Three-index conditions on a few orbitals: difluorine (F₂) at 2 Å, (10e, 10o)

The bond is stretched from 1.38 to 2 Å. H is the Coulomb Hamiltonian of 10 electrons in the 10 natural orbitals of a ¹Ag CASSCF/cc-pVDZ solution, with 4 inner orbitals (2 ag, 2 b₁u) kept full. This finite model is defined by its integrals in double precision, and its lower bounds say nothing about the continuum.

Orbitals (D2h labels; main atomic weights; outer means beyond the valence shells):
1 (b₂u), 2 (b₃u): π; F 2p 100%
3 (b₂g), 4 (b₃g): π*; F 2p 100%
5 (ag): σ; F 2p 100%
6 (b₁u): σ*; F 2p 100%
7 (ag), 8 (b₁g), 9 (au), 10 (b₁u): outer F dδ

The determinant Φ with occupations |2222200000⟩ lies at −198.5366 hartree. E is H's lowest singlet eigenvalue, in millihartree (mEh) from there, and −E will be called the correlation energy. On which orbitals must T1 and T2′ be imposed to mend the DQG lower bound?

Energy bounds are rounded outwards (lower ones down, upper ones up). The gaps and percentages that follow come from the printed numbers.

⟨H⟩ is linear in the one- and two-electron density matrices (the moments), so its minimum under conditions that every state obeys is a lower bound, here certified in interval arithmetic. The minimizing moments are called the optimum. With annihilators a, occupations n = a†a and their total N, ⟨B†B⟩ ≥ 0 for any linear combination B of monomials aa (D), a†a† (Q) or a†a (G). For aaa (T1) or a†aa (T2), the three-electron terms cancel in ⟨B†B + BB†⟩ ≥ 0. T2′ is ⟨B†B + CC†⟩ ≥ 0, where C is of type a†aa and B adds single annihilators to it. The moments are spin-invariant, and obey the sum rules ⟨X(N − 10)⟩ = ⟨XS_z⟩ = 0 for X = 1 or a†a.

Full CI (2,528 ¹Ag functions) gives a state Ψ with the leading weights |2222200000⟩ 0.701, |2222020000⟩ 0.293, |2220220000⟩ 0.00096, |2202220000⟩ 0.00096 and occupations 1.998, 1.998, 1.996, 1.996, 1.413, 0.592, 0.002, 0.002, 0.002, 0.002. Ψ proves E ≤ −249.6437 and is numerically exact, so a lower bound's gap to that is its own slack. DQG gives E ≥ −253.85 in 0.2 s, a gap of 4.2063 mEh, or 1.7% of the correlation energy.

Restricted to k orbitals, T1 and T2′ are matrices with one row for each operator, or k(2k² − k + 1) spin-adapted rows. The DQG optimum, with (uncertified) occupations 1.994, 1.994, 1.988, 1.988, 1.424, 0.603, 0.002, 0.002, 0.002, 0.002, violates them by over 10⁻⁵ on 2 of the 45 pairs, 36 of the 120 triples and 137 of the 210 quadruples of orbitals. An eigenvalue is the least value of a condition's mean square over B with coefficients of norm 1. Each line below adds the conditions on one of the most violated sets to DQG, or on all sets of a size at once, as separate matrices.
orbitals | rows | lowest eigenvalue | E ≥ | DQG gap closed
{7,9} | 14 | −0.00024 | −253.85 | 0%
{8,10} | 14 | −0.00024 | −253.85 | 0%
{5,6,9} | 48 | −0.00073 | −253.84 | 0.2%
{5,6,10} | 48 | −0.00073 | −253.84 | 0.2%
{5,6,7} | 48 | −0.00073 | −253.84 | 0.2%
{1,4,5,6} | 116 | −0.00090 | −253.84 | 0.2%
{2,3,5,6} | 116 | −0.00090 | −253.84 | 0.2%
{5,6,7,10} | 116 | −0.00088 | −253.83 | 0.5%
{5,6,8,9} | 116 | −0.00088 | −253.83 | 0.5%
all pairs | 630 | – | −253.85 | 0%
all triples | 5760 | – | −253.77 | 1.9%

Now grow the best of those quadruples, 5 [σ], 6 [σ*] and 8, 9 [outer F dδ], by adding each time the orbital that exposes the lowest eigenvalue. The DQG optimum violates T1 on the set. For B = a₉↓a₆↑a₅↑ (braces are anticommutators), {B†, B} = n₅↑n₆↑n₉↓ + (1−n₅↑)(1−n₆↑)(1−n₉↓) = 1 − n₅↑ − n₆↑ − n₉↓ + n₅↑n₆↑ + n₅↑n₉↓ + n₆↑n₉↓ has the rounded mean 0.0000 in Ψ, but −0.0006 in that optimum.
The DQG optimum violates T2′ on the set. Take B₁ = a†₈↓a₉↑a₆↓ and B₂ = a†₉↓a₈↑a₆↓.
rounded mean of | Ψ | DQG
{B₁†, B₁} = n₆↓(1−n₈↓)n₉↑ + (1−n₆↓)n₈↓(1−n₉↑) = n₈↓ − n₆↓n₈↓ + n₆↓n₉↑ − n₈↓n₉↑ | 0.00076 | 0.00027
{B₂†, B₂} = n₆↓n₈↑(1−n₉↓) + (1−n₆↓)(1−n₈↑)n₉↓ | 0.00077 | 0.00027
{B₁†, B₂} = −[n₆↓ + (1−n₆↓)]a†₉↑a†₉↓a₈↓a₈↑ = −a†₉↑a†₉↓a₈↓a₈↑ | −0.00027 | −0.00033
In the last column the cross term's size exceeds the Cauchy–Schwarz limit √(0.00027×0.00027) = 0.00027. For B = B₁ + B₂, ⟨B†B + BB†⟩ = 0.00027 + 0.00027 − 2×0.00033 = −0.00012, against 0.00099 in Ψ. With 116 rows on {5,6,8,9} (0.2 s), E ≥ −253.83: 0.5% of the DQG gap is closed.

Adding orbital 1, 2, 3, 4, 7 or 10 would expose an eigenvalue of −0.00002, −0.00002, −0.00023, −0.00023, −0.00087 or −0.00088, so 10 [outer F dδ] is next. The previous optimum violates T1 on the enlarged set. For B = a₁₀↓a₆↑a₅↑, {B†, B} = n₅↑n₆↑n₁₀↓ + (1−n₅↑)(1−n₆↑)(1−n₁₀↓) = 1 − n₅↑ − n₆↑ − n₁₀↓ + n₅↑n₆↑ + n₅↑n₁₀↓ + n₆↑n₁₀↓ has the rounded mean 0.0000 in Ψ, but −0.0007 in that optimum.
The previous optimum violates T2′ on the enlarged set. For B = a†₉↓a₁₀↑a₆↓, {B†, B} = n₆↓(1−n₉↓)n₁₀↑ + (1−n₆↓)n₉↓(1−n₁₀↑) = n₉↓ − n₆↓n₉↓ + n₆↓n₁₀↑ − n₉↓n₁₀↑ has the mean 0.00095 in Ψ, but −0.00017 in that optimum. With 230 rows on {5,6,8,9,10} (0.2 s), E ≥ −253.80: 1.2% of the DQG gap is closed.

Adding orbital 1, 2, 3, 4 or 7 would expose an eigenvalue of −0.00005, −0.00005, −0.00030, −0.00030 or −0.00063, so 7 [outer F dδ] is next. The previous optimum violates T1 on the enlarged set. Take B₁ = a₇↑a₆↓a₆↑ and B₂ = a₇↑a₅↓a₅↑.
rounded mean of | Ψ | optimum
{B₁†, B₁} = n₆↑n₆↓n₇↑ + (1−n₆↑)(1−n₆↓)(1−n₇↑) = 1 − n₆↑ − n₆↓ − n₇↑ + n₆↑n₆↓ + n₆↑n₇↑ + n₆↓n₇↑ | 0.70378 | 0.69718
{B₂†, B₂} = n₅↑n₅↓n₇↑ + (1−n₅↑)(1−n₅↓)(1−n₇↑) | 0.29415 | 0.28631
{B₁†, B₂} = [n₇↑ + (1−n₇↑)]a†₆↑a†₆↓a₅↓a₅↑ = a†₆↑a†₆↓a₅↓a₅↑ | −0.45480 | −0.44719
In the last column the cross term's size exceeds the Cauchy–Schwarz limit √(0.69718×0.28631) = 0.44678. For B = 5B₁ + 8B₂, ⟨B†B + BB†⟩ = 25×0.69718 + 64×0.28631 − 80×0.44719 = −0.02186, against 0.03610 in Ψ.
The previous optimum violates T2′ on the enlarged set. Take B₁ = a†₁₀↓a₉↑a₅↓ and B₂ = a†₈↓a₇↑a₅↓.
rounded mean of | Ψ | optimum
{B₁†, B₁} = n₅↓n₉↑(1−n₁₀↓) + (1−n₅↓)(1−n₉↑)n₁₀↓ = n₁₀↓ + n₅↓n₉↑ − n₅↓n₁₀↓ − n₉↑n₁₀↓ | 0.00095 | 0.00036
{B₂†, B₂} = n₅↓n₇↑(1−n₈↓) + (1−n₅↓)(1−n₇↑)n₈↓ | 0.00095 | 0.00014
{B₁†, B₂} = [n₅↓ + (1−n₅↓)]a†₈↓a†₉↑a₁₀↓a₇↑ = a†₈↓a†₉↑a₁₀↓a₇↑ | 0.00027 | 0.00044
In the last column the cross term's size exceeds the Cauchy–Schwarz limit √(0.00036×0.00014) = 0.00022. For B = B₁ − B₂, ⟨B†B + BB†⟩ = 0.00036 + 0.00014 − 2×0.00044 = −0.00038, against 0.00136 in Ψ. With 402 rows on {5,6,7,8,9,10} (0.3 s), E ≥ −253.75: 2.4% of the DQG gap is closed.

Adding orbital 1, 2, 3 or 4 would expose an eigenvalue of −0.00040, −0.00040, −0.00054 or −0.00054, so 3 [π*] is next. With 644 rows on {3,5,6,7,8,9,10} (0.5 s), E ≥ −253.74: 2.6% of the DQG gap is closed.

Adding orbital 1, 2 or 4 would expose an eigenvalue of −0.00035, −0.00080 or −0.00093, so 4 [π*] is next. With 968 rows on {3,4,5,6,7,8,9,10} (0.8 s), E ≥ −253.65: 4.8% of the DQG gap is closed.

Adding orbital 1 or 2 would expose an eigenvalue of −0.00057 or −0.00057, so 1 [π] is next. With 1,386 rows on {1,3,4,5,6,7,8,9,10} (1.5 s), E ≥ −251.98: 44% of the DQG gap is closed.

Orbital 2 [π] comes last. With 1,910 rows on {1,2,3,4,5,6,7,8,9,10} (3.1 s), E ≥ −249.6649: 99.5% of the DQG gap is closed, and 0.0212 mEh (0.0085% of the correlation energy) is left.

Leaving one orbital out loses part of the full gain, from DQG to T1 and T2′ on all orbitals:
orbital | occupation in Ψ | E ≥ | share of the full gain lost
1 [π] | 1.998 | −251.98 | 55%
2 [π] | 1.998 | −251.98 | 55%
3 [π*] | 1.996 | −251.97 | 55%
4 [π*] | 1.996 | −251.97 | 55%
5 [σ] | 1.413 | −250.778 | 27%
6 [σ*] | 0.592 | −251.023 | 32%
7 [outer F dδ] | 0.002 | −252.82 | 75%
8 [outer F dδ] | 0.002 | −252.82 | 75%
9 [outer F dδ] | 0.002 | −252.82 | 75%
10 [outer F dδ] | 0.002 | −252.82 | 75%